Bound states of a waveguide link with two leads

· A B · · · · ↑
· C · · D · E F
G H I J K L M ·
· N · · · O · ·
P Q · · · · · ·
↓ · · · · · · ·

A to Q are unit squares. Each arrow continues its row or column to infinity. With hard walls, bound the eigenvalues λₙ of −∇² below the continuum.

Bounds are rounded outwards (lower ones down, upper ones up). Gaps and binding energies come from the printed numbers.

The leads are 1 wide, so the continuum's edge is π² = 9.869604. Hersch's method gives each shared border its own number p, and adds p∫ψ² over that border to the energy on one side and −p∫ψ² on the other, which changes nothing in total. Each piece then separates into intervals with these Robin coefficients at their ends (∞ at walls), and λ₁ is at least the lowest piece's level. The table gives each interval's two coefficients and its ground state, with rounded constants and coordinates measured within the piece, and adds up the exact levels, each rounded down.

piece | x ends: ground state | y ends: ground state | level ≥
A | (∞, 2.1): sin(2.31x) | (−0.8, ∞): sin(0.759(1−y)) | 5.33 + 0.57 = 5.90
B | (−2.1, ∞): sinh(2.03(1−x)) | (∞, ∞): sin(πy) | −4.12 + 9.86 = 5.74
C | (∞, ∞): sin(πx) | (−2, 0.8): cosh(2.03(1−y) + 0.42) | 9.86 − 4.13 = 5.73
D | (∞, ∞): sin(πx) | (−2.1, ∞): sinh(2.03(1−y)) | 9.86 − 4.12 = 5.74
E | (∞, 0.8): sin(1.96x) | (−0.3, ∞): sin(1.35(1−y)) | 3.83 + 1.82 = 5.65
F | (−0.8, ∞): sin(0.759(1−x)) | (∞, 2.04): sin(2.30y) | 0.57 + 5.27 = 5.84
G | (∞, −2.1): sinh(2.03x) | (∞, ∞): sin(πy) | −4.12 + 9.86 = 5.74
H | (2.1, 1.5): cos(1.65x − 0.91) | (2, 2): cos(1.72y − 0.86) | 2.70 + 2.96 = 5.66
I | (−1.5, −1.6): cosh(2.02x − 0.95) | (∞, ∞): sin(πy) | −4.10 + 9.86 = 5.76
J | (1.6, −2): cosh(2.01x + 1.1) | (∞, ∞): sin(πy) | −4.04 + 9.86 = 5.82
K | (2, −0.5): sin(0.575x + 0.28) | (∞, 2.1): sin(2.31y) | 0.33 + 5.33 = 5.66
L | (0.5, −0.1): cos(0.555x − 0.73) | (2.1, ∞): sin(2.31(1−y)) | 0.30 + 5.33 = 5.63
M | (0.1, ∞): sin(1.63(1−x)) | (∞, 0.3): sin(1.74y) | 2.66 + 3.03 = 5.69
N | (∞, ∞): sin(πx) | (0.3, −2): cosh(2.05y + 0.15) | 9.86 − 4.21 = 5.65
O | (∞, ∞): sin(πx) | (∞, −2.1): sinh(2.03y) | 9.86 − 4.12 = 5.74
P | (∞, −0.8): sin(0.759x) | (2.04, ∞): sin(2.30(1−y)) | 0.57 + 5.27 = 5.84
Q | (0.8, ∞): sin(1.96(1−x)) | (∞, −0.3): sin(1.35y) | 3.83 + 1.82 = 5.65

The leads at F and P, with p = −2.04, have π² − 2.04² ≥ 5.70. So λ₁ ≥ 5.63.

Cutting off a lead 1.5 widths down with a Robin wall of coefficient κ leaves a tail that costs at least its threshold minus κ². So λₙ is at least the smaller of that and the cut region's n-th level, which finite elements bound by Lehmann–Goerisch. The same functions, with tails that decay at the rate κ, give upper bounds. Binding is the edge minus the upper bound.

n | κ | lower | upper | binding/edge | gap/binding
1 | 1.828 | 6.52404 | 6.52425 | 33.9% | 0.0063%
2 | 1.657 | 7.12192 | 7.12226 | 27.8% | 0.012%
3 | 1.266 | 8.26412 | 8.26453 | 16.3% | 0.026%
4 | 1.14 | 8.56727 | 8.56791 | 13.2% | 0.049%
5 | 0.7393 | 9.32253 | 9.32279 | 5.54% | 0.048%
6 | 0.5618 | 9.55357 | 9.55386 | 3.20% | 0.092%

Neumann cuts at the arrows' tails leave level 7 at or above 11.09, so exactly six levels lie below the edge. The maps give the trial probabilities in percent (uncertified), with the sign of ψ, or ± where both signs matter.

n = 1, with under 1% in the leads:
 · <1 <1  ·  ·  ·  ·  ·
 ·  9  ·  · <1  · <1 <1
 7 66  8 <1 <1 <1 <1  ·
 ·  9  ·  ·  · <1  ·  ·
<1  1  ·  ·  ·  ·  ·  ·

n = 2, with under 1% in the leads:
  ·  <1  <1   ·   ·   ·   ·   ·
  ·  <1   ·   ·  +5   ·  +5  +1
 <1  <1  <1  +3 +28 +40 +12   ·
  ·  <1   ·   ·   ·  +6   ·   ·
 <1  <1   ·   ·   ·   ·   ·   ·

n = 3, with 6% in the leads:
  ·  <1  <1   ·   ·   ·   ·   ·
  ·  <1   ·   ·  −4   · +29 +21
 <1  <1  <1  −4 −18  ±3 +15   ·
  ·  <1   ·   ·   ·  <1   ·   ·
 <1  <1   ·   ·   ·   ·   ·   ·

n = 4, with 14% in the leads:
  ·  <1  <1   ·   ·   ·   ·   ·
  ·  −1   ·   ·  <1   ·  <1  <1
 <1  −1  <1  <1  <1  <1  <1   ·
  ·  +8   ·   ·   ·  <1   ·   ·
+39 +37   ·   ·   ·   ·   ·   ·

n = 5, with 13% in the leads:
  ·  <1  <1   ·   ·   ·   ·   ·
  ·  <1   ·   ·  −5   ·  −5 −18
 <1  <1  −1  −9 −18 +19  +6   ·
  ·  <1   ·   ·   ·  +6   ·   ·
 <1  <1   ·   ·   ·   ·   ·   ·

n = 6, with 1% in the leads (rounding makes the sum 99%):
  · +57 +17   ·   ·   ·   ·   ·
  · +21   ·   ·  <1   ·  <1  <1
 <1  −2  <1  <1  <1  <1  <1   ·
  ·  −1   ·   ·   ·  <1   ·   ·
 <1  <1   ·   ·   ·   ·   ·   ·